Grand potential of free fermions on the body-centred cubic lattice with second neighbours at T = 1

The infinite body-centred cubic lattice with second neighbours has a site at each integer (r₁,r₂,r₃). Bonds join sites that differ by (1,0,0), (0,1,0), (0,0,1), (1,1,0), (1,0,1), (0,1,1) or (1,1,1). Spinless fermions hop with the one-particle matrix h, whose elements are −1 on every bond, with site energies 2 measured from the chemical potential. With Boltzmann's constant 1, bound W = 1 − T ln 2 − Ω, where Ω is the grand potential per site.

Bounds are rounded outwards (lower ones down, upper ones up), and the gaps between them come from the printed numbers.

Over h's eigenvalues ε, Ω = ⟨ε⟩/2 − T⟨ln 2cosh(ε/2T)⟩. So W is the mean of g(x) = ln cosh((1/2)√x) over the spectrum of x = h². As a sum of T ln(1 + x/ν²) over Matsubara frequencies ν, g has derivatives of alternating sign. The largest absolute row sum of h is 16, so x ≤ 256.

Summing the squares in a row of hᵏ gives the diagonal of h²ᵏ.
h²: 2² + 14×1² = 18; h⁴: 18² + 12×4² + 32×2² + 14×1² = 658; h⁶: 6×51² + 8×39² + 20² + 8×18² + 24×12² + 48×9² + 18×6² + 48×3² + 14×1² = 39204.

For k = 0, 1, …, the moments mₖ = ⟨xᵏ⟩ begin 1, 18, 658, 39204, 3209490, 313379428, 33702709924, 3836297874504. The means of (256 − x)xᵏ begin 238, 3950, 129244, 6826734, 508250012, 46522423644.

A Gauss, Radau or Lobatto rule replaces the spectrum by a few weighted nodes with the same moments up to order K, fixing none, one or both ends of x's range as nodes. The others are the roots of a polynomial that is orthogonal under the weight which vanishes at those ends. The rule integrates a Hermite interpolant of g, whose remainder has one sign, so rules with a node at 0 give lower bounds and the others upper bounds.
K = 1: Lobatto gives (119/128) g(0) + (9/128) g(256), so W ≥ 0.513.
   Gauss gives g(18), so W ≤ 1.443.
K = 2: Radau gives (167/329) g(0) + (162/329) g(329/9), so W ≥ 1.148.
   Radau gives 0.9941 g(1975/119) + 0.005862 g(256) ≈ 1.353 + 0.043, so W ≤ 1.396.
K = 3: Lobatto gives 0.4581 g(0) + 0.5407 g(818/25) + 0.001208 g(256) ≈ 0 + 1.173 + 0.009, so W ≥ 1.182.
   Gauss, from the roots of 167x² − 13680x + 136354, gives 0.8912 g(11.61) + 0.1088 g(70.30) ≈ 0.930 + 0.381, so W ≤ 1.311.
K = 4: Radau, from the roots of 68177x² − 7993647x + 143722701, gives 0.31100 g(0) + 0.65165 g(22.17) + 0.037351 g(95.08) ≈ 0 + 1.088 + 0.156, so W ≥ 1.244.
   Radau, from the roots of x² − 73.51x + 677.0, gives 0.8622 g(10.79) + 0.1376 g(62.72) + 0.0002489 g(256) ≈ 0.850 + 0.450 + 0.002, so W ≤ 1.302.

Gaps are relative to the last row's midpoint, W ≈ 1.27, and some odd K are skipped.
K | W ≥ | W ≤ | gap/W
5 | 1.250 | 1.281 | 2.4%
6 | 1.263 | 1.279 | 1.3%
7 | 1.2643 | 1.2723 | 0.63%
8 | 1.2671 | 1.2716 | 0.35%
10 | 1.2683 | 1.2696 | 0.10%
12 | 1.26868 | 1.26908 | 0.031%
14 | 1.26880 | 1.26893 | 0.010%
These rules and 14 exact moments took 0.2 s. The high-temperature series begins 9/4 − 329/96 + 1089/80 − 606237/7168 ≈ −72.14, with growing terms. At K = 8, knowing only x ≤ 512 gives W ≤ 1.2720, and having no ceiling W ≤ 1.2723, which multiply the gap by 1.1 and 1.2.

Now reverse the hopping's sign on the (1,0,0) and (0,1,1) bonds.
h²: 2² + 14×1² = 18; h⁴: 18² + 6×6² + 12×4² + 26×2² + 14×1² = 850; h⁶: 92² + 6×63² + 6×51² + 6×30² + 6×24² + 6×18² + 12×12² + 26×9² + 14×6² + 72×3² + 14×1² = 63684.
The moments become 1, 18, 850, 63684, 5918994, 612470308, …, first differing at m₂. With the same K for both models, it takes K = 4 to prove that this raises Ω, by W ≤ 1.236 against the old bound, W ≥ 1.244.